7 repelling beads joined by 9 springs

Classical beads a to g move in a plane. Each of the springs ab, ac, ad, bc, bd, be, bf, cd, fg has the energy r²/2, and each of the 21 pairs of beads adds 1/r², r being their distance. Springs can cross. Enclose the lowest energy E₀.

Bounds are rounded outwards (lower ones down, upper ones up), the best c down, and energies in other dimensions up. Unless stated otherwise, gaps come from the printed bounds.

For any w > 0, 1/r² ≥ m(w) − wr²/2 with m = √(2w), and equality at w = 2/r⁴. Giving each pair a weight w leaves Σ m(w) plus a quadratic form in the positions, with the matrix Ω = L − L(w), where L is the springs' graph Laplacian and L(w) that of the weights. So Ω ⪰ 0 proves E₀ ≥ Σ m(w).

Equal weights. The degrees are 3, 5, 3, 3, 1, 2, 1, and det(λ − L) = λ(λ − 1)(λ − 4)²(λ³ − 9λ² + 19λ − 7). Its lowest nonzero root, 0.46593, must cover the eigenvalue 7w of L(w), so w = 0.06656 (rounded down) and E₀ ≥ 7.66.

Paths. There are 9, 8, 4 pairs at graph distances D = 1, 2, 3. Try w = c/D⁴. By Cauchy–Schwarz a pair's r² is at most D times the sum of r² along a shortest path, so it loads each spring there by c/D³, shared equally among such paths. The loads, divided by c, are
bf: 1 + 5/8 + 4/27 = 1.7731
be: 1 + 4/8 + 1/27 = 1.537
ab bc bd: 1 + 2/8 + 1/27 = 1.287
fg: 1 + 1/8 + 4/27 = 1.2731
ac ad cd: 1
Loads up to 1 keep Ω ⪰ 0, so c ≈ 0.5640. The unrounded c gives m ≈ 1.0620, 0.2655, 0.1180 and E₀ ≥ 12.15. Testing Ω directly allows c = 0.6839, for 13.38.

Free weights. E is convex in the Gram matrix of the beads, so its minimum in 6 dimensions is easy to find, and its unrounded distances give the best w, here rounded down.
pairs | D | r | w | m | r in 2D
ab bc bd | 1 | 1.284 | 0.736 | 1.2133 | 1.14–1.69
ac ad cd | 1 | 1.177 | 1.04 | 1.4422 | 1.04–1.38
be | 1 | 1.377 | 0.555 | 1.0536 | 1.39
bf | 1 | 1.453 | 0.448 | 0.9466 | 1.47
fg | 1 | 1.264 | 0.783 | 1.2514 | 1.27
ae ce de | 2 | 2.307 | 0.0706 | 0.3758 | 1.87–2.81
af cf df | 2 | 2.451 | 0.0554 | 0.3329 | 2.03–2.95
bg | 2 | 2.717 | 0.0367 | 0.2709 | 2.74
ef | 2 | 2.144 | 0.0946 | 0.4350 | 2.02
ag cg dg | 3 | 3.639 | 0.0114 | 0.1510 | 3.16–4.15
eg | 3 | 3.219 | 0.0186 | 0.1929 | 3.07
Ω has the diagonal 0.047, 1.752, 0.047, 0.047, 0.12, 0.508, 0.128, and exact elimination finds only the positive pivots 0.05, 0.257, 0.007, 0.007, 0.002, 0.003. So E₀ ≥ 14.69. Weights of 14 digits (<0.01 s) give 14.70, and with the best of 150 descents in 2D,
14.70 ≤ E₀ ≤ 15.26.

Relative to the upper bound, the gap is 50% with equal weights, 20% with paths, 12% with the best c and 3.7% with free weights. The relaxed optimum spans 4 dimensions (numerically), with Σx² = 11.3, 3.11, 0.693, 0.693 along its principal axes. The trial has Σx² = 12.7, 3.87. Of the gap, from unrounded values, under 0.1% is the quadratic form Ω, and the tangents lose over 99.9%, led by the rows of ab (45.5%), ac (29.8%) and ae (12.5%). The best energies found in 1D (19.37) and in 3D (14.75) obey the same bound.